Moment hierarchy for the spin-1/2 XYZ model on the triangular kagome lattice, J = (1, 1), η = 0.8, Δ = 0.4

Spins 1/2 with Pauli matrices X, Y, Z sit on the infinite triangular kagome lattice (a kagome lattice with a small triangle set into each triangle). Its 2D cell has nine sites (A1 to A3, B1 to B6), and B5(0,−1) is B5 shifted by (0,−1) cells. Each cell's 18 bonds form two symmetry classes:
class 1, J₁ = 1: A1–B1, A1–B3, A1–B5(0,−1), A1–B6(0,−1), A2–B1, A2–B2, A2–B4, A2–B5, A3–B2, A3–B3, A3–B4(−1,0), A3–B6(−1,0) (making a connected net)
class 2, J₂ = 1: B1–B2, B1–B3, B2–B3, B4–B5, B4–B6, B5–B6 (making triangles)
H = Σ J (XᵢXⱼ + η YᵢYⱼ + Δ ZᵢZⱼ) counts each bond once, with η = 0.8 and Δ = 0.4. Bound the ground-state energy per site, e.

Bounds and proved ranges are rounded outwards (lower ends down, upper ends up). Gaps and percentages come from the printed numbers.

Let x₁, x₂ be the means of ⟨XX⟩ over each class, y₁, y₂ those of ⟨YY⟩ over each class and z₁, z₂ those of ⟨ZZ⟩ over each class. Then e = (4/3)x₁ + (2/3)x₂ + (16/15)y₁ + (8/15)y₂ + (8/15)z₁ + (4/15)z₂. Squares give a first bound. Products are symmetrized, so that anticommuting strings cancel, and a string outside H is bounded by ±1.
Call A1 site 0 and B1, B3, B5(0,−1), B6(0,−1) sites 1 to 4, with T₁ = X₀X₁+X₀X₂+X₀X₃+X₀X₄, T₂ = Y₀Y₁+Y₀Y₂+Y₀Y₃+Y₀Y₄ and T₃ = Z₀Z₁+Z₀Z₂+Z₀Z₃+Z₀Z₄. For V = 5.43 + T₁ + 0.85 T₂ + 0.56 T₃,
  0 ≤ V² = 29.4849 + 10.86 T₁ + 9.231 T₂ + 6.0816 T₃ + T₁² + 1.7 T₁T₂ + 1.12 T₁T₃ + 0.7225 T₂² + 0.952 T₂T₃ + 0.3136 T₃².
On average T₁ = 4x₁, T₂ = 4y₁, T₃ = 4z₁, T₁² ≤ 12 + 4x₂, T₁T₂ = −4z₁, T₁T₃ = −4y₁, T₂² ≤ 12 + 4y₂, T₂T₃ = −4x₁ and T₃² ≤ 12 + 4z₂, so 39.632 x₁ + 4x₂ + 32.444 y₁ + 2.89 y₂ + 17.5264 z₁ + 1.2544 z₂ ≥ −53.9181.
Call B1 site 0 and A1, A2, B2, B3 sites 1 to 4, with T₁ = X₀X₁+X₀X₂, T₂ = X₀X₃+X₀X₄, T₃ = Y₀Y₁+Y₀Y₂, T₄ = Y₀Y₃+Y₀Y₄, T₅ = Z₀Z₁+Z₀Z₂ and T₆ = Z₀Z₃+Z₀Z₄. For V = 3.66 + 0.7 T₁ + T₂ + 0.57 T₃ + 0.87 T₄ + 0.33 T₅ + 0.6 T₆,
  0 ≤ V² = 13.3956 + 5.124 T₁ + 7.32 T₂ + 4.1724 T₃ + 6.3684 T₄ + 2.4156 T₅ + 4.392 T₆ + 0.49 T₁² + 1.4 T₁T₂ + 0.798 T₁T₃ + 1.218 T₁T₄ + 0.462 T₁T₅ + 0.84 T₁T₆ + T₂² + 1.14 T₂T₃ + 1.74 T₂T₄ + 0.66 T₂T₅ + 1.2 T₂T₆ + 0.3249 T₃² + 0.9918 T₃T₄ + 0.3762 T₃T₅ + 0.684 T₃T₆ + 0.7569 T₄² + 0.5742 T₄T₅ + 1.044 T₄T₆ + 0.1089 T₅² + 0.396 T₅T₆ + 0.36 T₆².
On average T₁ = 2x₁, T₂ = 2x₂, T₃ = 2y₁, T₄ = 2y₂, T₅ = 2z₁, T₆ = 2z₂, T₁² ≤ 4, T₁T₂ ≤ 2 + 2x₁, T₁T₃ = −2z₁, T₁T₄ = 0, T₁T₅ = −2y₁, T₁T₆ = 0, T₂² = 2 + 2x₂, T₂T₃ = 0, T₂T₄ = −2z₂, T₂T₅ = 0, T₂T₆ = −2y₂, T₃² ≤ 4, T₃T₄ ≤ 2 + 2y₁, T₃T₅ = −2x₁, T₃T₆ = 0, T₄² = 2 + 2y₂, T₄T₅ = 0, T₄T₆ = −2x₂, T₅² ≤ 4, T₅T₆ ≤ 2 + 2z₁ and T₆² = 2 + 2z₂, so 12.2956 x₁ + 14.552 x₂ + 9.4044 y₁ + 11.8506 y₂ + 4.0272 z₁ + 6.024 z₂ ≥ −26.9002.
Multiplying by 0.02129 and 0.03981 and adding gives e ≥ −2.21882 + R, with the remainder R = 0.00009 x₁ + 0.0022 x₂ + 0.00155 y₁ + 0.00004 y₂ − 0.00013 z₁ + 0.00015 z₂ (rounded away from zero). Since x₁ ≥ −1, x₂ ≥ −1, y₁ ≥ −1, y₂ ≥ −1, z₁ ≤ 1 and z₂ ≥ −1, R ≥ −0.00416. So e ≥ −2.2230.

Any state bounds e from above. These repeat a unit along the given cell vectors, perhaps with commuting or disjoint gates on top, so that interval arithmetic can evaluate them on the infinite lattice.
optimized unit | repeated by | e ≤
18 unentangled spins | (1,0) (1,−2) | −0.9037
18 spins with 36 commuting gates exp(−iθSᶻSᶻ), one a bond, in local axes | (1,0) (1,−2) | −1.1322
one 15-site and one 12-site cluster | (1,0) (1,−3) | −1.2653
one 15-site and one 12-site cluster joined by four 4-site gates | (1,0) (1,−3) | −1.2890

The matrix ⟨P†Q⟩ over any list of operators is positive semidefinite in every state. A ground state averaged over symmetries keeps its energy, so entries can be equated under translations and 12 point operations, and many vanish or coincide by spin symmetries and time reversal. Optimizing over the remaining entries, or moments, is a semidefinite program, whose dual certificate is verified in interval arithmetic. Lists are centred on A1 and B1, with 1 included, and reach is the sum of an operator's sites' distances from the centre, in bonds. For example, with A1, B1, B3, B5(0,−1) as sites 0 to 3, the matrix's real part includes
P \ Q | X₀ | X₁ | X₂ | iZ₀Y₂ | iZ₀Y₃
X₀ | 1 | x₁ | x₁ | y₁ | y₁
X₁ | x₁ | 1 | x₂ | 0 | 0
X₂ | x₁ | x₂ | 1 | −z₁ | 0
iZ₀Y₂ | y₁ | 0 | −z₁ | 1 | ⟨Y₂Y₃⟩
iZ₀Y₃ | y₁ | 0 | 0 | ⟨Y₂Y₃⟩ | 1

rung | operators added (how many at each centre) | moments | e ≥ | relative gap to −1.2890 | seconds
1 | X, Y, Z to reach 1 (15+15); H's own bond strings to reach 1 (12+12) | 18 | −1.6434 | 27% | <0.1
2 | X, Y, Z to reach 3 (57+54); H's own bond strings to reach 4 (54+45) | 357 | −1.4667 | 14% | 0.1
3 | other Pauli strings on bonds to reach 2 (36+42) | 402 | −1.4667 | 14% | 0.2
4 | products of spins two steps apart to reach 2 (90+72) | 810 | −1.4401 | 12% | 0.7
5 | three-spin products to reach 2 (162+162) | 1263 | −1.4075 | 9.2% | 2
6 | H's own bond strings to reach 7 (138+126); other Pauli strings on bonds to reach 6 (180+180); products of spins two steps apart to reach 4 (216+216); three-spin products to reach 3 (378+378) | 6954 | −1.3692 | 6.2% | 72
Three-spin products live on connected triples.

Starting from rung 5's −1.4075, each group of operators is either dropped or extended by one shell, and the extensions' gains were used to choose rung 6:
operators | e ≥ if dropped | next reach (how many) | moments | e ≥ if extended
X, Y, Z | −1.4083 | 4 (93+87) | 2121 | −1.4060
H's own bond strings | −1.4154 | 5 (78+75) | 1734 | −1.4027
other Pauli strings on bonds | −1.4083 | 3 (84+78) | 1401 | −1.3950
products of spins two steps apart | −1.4115 | 3 (126+126) | 1671 | −1.3995
three-spin products | −1.4401 | 3 (378+378) | 2124 | −1.3835
Dropping three-spin products costs most, 0.0326 or 28% of that rung's gap. Of the extensions that were run, that of three-spin products gains most, 0.024 or 20% of that rung's gap.

Rung 6 raises the −2.2230 worked out above to −1.3692, with a separate certificate that isn't printed. So −1.3692 ≤ e ≤ −1.2890, which is 0.3853 to 0.4655 below the unentangled state's −0.9037. Diagonalizing 9 sites with periods (1,0) (0,1) gives an uncertified −1.3058. Minimizing and maximizing a mean under rung 5 and e ≤ −1.2890 bounds it too.
symmetry-averaged mean | rung 6, uncertified | best trial state | proved range
x₁ | −0.322 | −0.289 | −0.520 to −0.229
x₂ | −0.307 | −0.329 | −0.334 to 0.099
y₁ | −0.313 | −0.273 | not run
y₂ | −0.305 | −0.326 | not run
z₁ | −0.295 | −0.250 | not run
z₂ | −0.303 | −0.326 | −0.334 to 0.082
XX on A1–B2 (2 steps) | 0.229 | not run | −0.295 to 0.572
XX on A1–A2 (2 steps) | −0.059 | not run | −0.357 to 0.608
XX on A1–B4 (3 steps) | 0.029 | not run | −0.663 to 0.703
XX on A1–B5 (3 steps) | 0.029 | not run | not run
XX on A1–B6 (4 steps) | −0.006 | not run | not run

At other values of Δ, rung 5 and a state with commuting gates, its repeating unit and angles chosen afresh for each row, give these bounds, beside some of the rung's uncertified means:
Δ | e ≥ | e ≤ | relative gap | z₁ | z₂ | XX on A1–B2
−0.2 | −1.0416 | −0.9236 | 13% | −0.28 | −0.32 | 0.28
0 | −1.1611 | −0.9922 | 17% | −0.30 | −0.32 | 0.26
0.2 | −1.2833 | −1.0622 | 21% | −0.30 | −0.32 | 0.26
0.6 | −1.5332 | −1.2282 | 25% | −0.32 | −0.32 | 0.25
0.8 | −1.6600 | −1.3120 | 27% | −0.32 | −0.32 | 0.25
1.2 | −1.9159 | −1.5250 | 26% | −0.32 | −0.32 | 0.24